Rydberg blockade on a line of 18, at detuning Δ = 0

18 atoms are numbered along a line, and atoms up to three places apart are blockaded. No such pair may be doubly excited. In units of half the Rabi frequency, H = −Σ σˣᵢ − Δk on the allowed configurations, where k counts excited atoms and Δ = 0. Bound the lowest energy E₀.

Bounds, including those on Hψ/ψ, ⟨k⟩ and the cliques' levels, are rounded outwards (lower ones down, upper ones up). Widths come from the printed bounds.

Keeping the blockade only inside the cliques {1,2,3,4}, {5,6,7,8}, {9,10,11,12}, {13,14}, {15,16,17,18} enlarges the space, which can only lower the energy. Each clique is then a superatom whose drive grows as √size, with lowest level −√4 = −2 and −√2 > −1.415, so E₀ ≥ −4×2 − 1.415 = −9.415.

Off-diagonal elements are ≤ 0, so E₀ ≥ min Hψ/ψ for any ψ > 0 (Barta). The N(k) configurations with k excitations leave at most F(k) atoms free to be excited. Take ψ = 0.53ᵏ. Then Hψ/ψ (last column) is lowest for an excited set that leaves the most free:
k | N | such a set | its free atoms | F | −k/0.53 − 0.53F ≥
0 | 1 | {} | {1…18} | 18 | −9.54
1 | 18 | {1} | {5…18} | 14 | −9.31
2 | 105 | {1,5} | {9…18} | 10 | −9.08
3 | 220 | {1,5,9} | {13…18} | 6 | −8.85
4 | 126 | {1,5,9,13} | {17,18} | 2 | −8.61
5 | 6 | {1,5,9,13,17} | {} | 0 | −9.44
So this ψ gives E₀ ≥ −9.54. From above, ψ = 0.45ᵏ weights the rows by N×0.2025ᵏ ≈ 1, 3.65, 4.31, 1.83, 0.212, 0.00204. The unrounded weights give ⟨k⟩ ≥ 1.691, so E₀ ≤ −(2/0.45)⟨k⟩ ≤ −7.51.

Now let ψ be any function of k. Barta gives E₀ ≥ −9.02 if every ratio r(k) = ψ(k+1)/ψ(k) has F(k)r(k) ≤ 9.02 − k/r(k−1). Rounding each down:
  r(0) = 9.02/18 → 0.501
  r(1) = (9.02 − 1/0.501)/14 → 0.501
  r(2) = (9.02 − 2/0.501)/10 → 0.502
  r(3) = (9.02 − 3/0.502)/6 → 0.507
  r(4) = (9.02 − 4/0.507)/2 → 0.565
and finally 9.02 − 5/0.565 ≈ 0.17 ≥ 0. This is a tridiagonal eigenproblem with squared off-diagonals (k+1)F(k) = 18, 28, 30, 24, 10. Rayleigh's upper bound replaces F(k) by its mean (k+1)N(k+1)/N(k), giving 18, 2²×105/18 ≈ 23.3, 3²×220/105 ≈ 18.9, 4²×126/220 ≈ 9.16, 5²×6/126 ≈ 1.19.

Or each excited atom brings its own factor:
atoms | neighbours | factor | true occupation ≈
1, 18 | 1: {2,3,4} | 0.55 | 0.21
2, 17 | 2: {1,3,4,5} | 0.55 | 0.12
3, 16 | 3: {1,2,4,5,6} | 0.44 | 0.07
4, 15 | 4: {1,2,3,5,6,7} | 0.44 | 0.05
5, 14 | 5: {2,3,4,6,7,8} | 0.55 | 0.09
6, 13 | 6: {3,4,5,7,8,9} | 0.55 | 0.10
7, 12 | 7: {4,5,6,8,9,10} | 0.44 | 0.09
8, 11 | 8: {5,6,7,9,10,11} | 0.44 | 0.08
9, 10 | 9: {6,7,8,10,11,12} | 0.55 | 0.08
Of the 476 configurations, none is worse than the first of these three:
  {3,7,11,15} excited, none free: −4/0.44 ≥ −9.091
  {3,7,11,16} excited, none free: −4/0.44 ≥ −9.091
  {3,7,12,16} excited, none free: −4/0.44 ≥ −9.091
So E₀ ≥ −9.091, against −9.54 with one factor.

Barta's and Rayleigh's bounds, each optimized separately, with parameters counted after symmetry and widths relative to the 7.6417 that driving provably gains:
  ψ(k), from the two tridiagonal eigenvalues (5 parameters): [−9.0123, −7.5334], 19%
  a factor per excited atom (9 parameters): [−9.0554, −7.6059], 19%
  × a function of k (13 parameters): [−8.5085, −7.6142], 12%
  × a factor per free atom (21 parameters): [−7.7454, −7.6402], 1.4%
  × pair factors at distance 2 in the blockade graph (33 parameters, 0.1 s): [−7.6825, −7.6407], 0.55%
  eigenvector (all 476 configurations): [−7.6418, −7.6417]

Elsewhere ψ(k) gives [−3.73, −3.47] at Δ = −4, [−14.76, −12.09] at Δ = 2 and [−100.51, −100.06] at Δ = 20. For large Δ the ends approach −5Δ − 10/Δ and −5Δ − 1.19/Δ.